Delsarte–Yudin bounds for 37 pure states on ℂP⁶ with the Riesz repulsion 1/r⁵

N = 37 pure states of a system with 7 levels act as classical particles. Unit vectors x and y have the distance r = √(1 − |⟨x,y⟩|²). The energy E sums 1/r⁵ over all 666 pairs, and E₀ is its minimum.

Bounds are rounded outwards (lower ones down, upper ones up). Gaps come from the printed bounds.

With t = |⟨x,y⟩|², a pair has f(t) = 1/(1 − t)^(5/2). The zonal polynomials of ℂP⁶ are P₁ = (7t − 1)/6, P₂ = (36t² − 16t + 1)/21, P₃ = (165t³ − 135t² + 27t − 1)/56, P₄ = (715t⁴ − 880t³ + 330t² − 40t + 1)/126, … By the addition theorem, each structure factor S_k = 1 + (2/37) Σ_pairs P_k(t) is a sum of squares. For h = Σ c_k P_k,
E = 684.5 c₀ − 18.5 h(1) + Σ_pairs (f − h) + 18.5 Σ_(k≥1) c_k S_k,
so E₀ ≥ 684.5 c₀ − 18.5 h(1) if h ≤ f and c₁, c₂, … ≥ 0.

Where should h touch f? The uniform moments are ⟨t^j⟩ = 1/7, 1/28, … If S₁ to S_m vanished, a particle's 36 partners would have Σ t^j = 37⟨t^j⟩ − 1 = 30/7, 9/28, … up to j = m. Rule m, the Gauss or Radau quadrature for these sums, puts w partners at each root t of a polynomial. As f's derivatives are nonnegative, its Hermite interpolant there is an h ≤ f. Each has c_k ≥ 0, and proves E₀ ≥ 18.5 Σ w f. The last column is the rule's own 1 + Σ w P_(m+1)(t), which no real configuration can make negative. All entries are calculated from the unrounded t and w.
m | polynomial | t (w) | f(t) | lower bound | S_(m+1)
1 | 42t − 5 | 0.119 (36) | 1.373 | 914.30 | 0.32
At m = 2 the rule needs w = −21 at t = 0. Rule 1 has S₃ = 1.4, S₄ = 0.88, S₅ = 1.0, S₆ = 1.0, S₇ = 0.98, and nothing negative up to k = 12, so by duality those degrees add nothing.

The tangent at t = 0.12 is, to 5 decimals,
h = 1.37655 + 3.91067(t − 0.12)
= 0.90727 + 3.91067t
= 1.46594 + 3.352 P₁.
Here f − h = (t − 0.12)² f⁽²⁾(ξ)/2 ≥ 0, h(1) = 4.81794 and E₀ ≥ 914.3.

The best of 1000 numerical descents has, numerically, 37 inequivalent sites, with t from 0.048 to 0.163. Its verified energy gives 914.30 ≤ E₀ ≤ 916.26. Random positions average 1141.7, so the correlation energy (the amount that the upper bound saves) is 225.4. Relative to the correlation energy, the gap is 0.87% at degree 1.

Of the remaining gap of 1.96, Σ (f − h) supplies 96.6% (all shares are uncertified, and from unrounded values). Here the trial's pairs are assigned to the relaxed optimum's nearest shell in t:
r | partners, relaxed | partners, trial | share of gap
0.939 | 36.0 | 36 | 96.6%
The S_k supply 3.4%. Forbidding P_k at degree 1 adds the last column to the relative gap. A 0 means zero within the solvers' tolerance.
k | c_k | relaxed S_k | trial S_k | share of gap | loss
1 | 3.34 | 0 | 0.0011 | 3.4% | 110%

No slack term can exceed the gap, so a ground state has every r ≥ 0.73 (by interval bounds on the last f − h; the trial's least is 0.915) and S₁ ≤ 1.96/(18.5c₁) ≤ 0.032.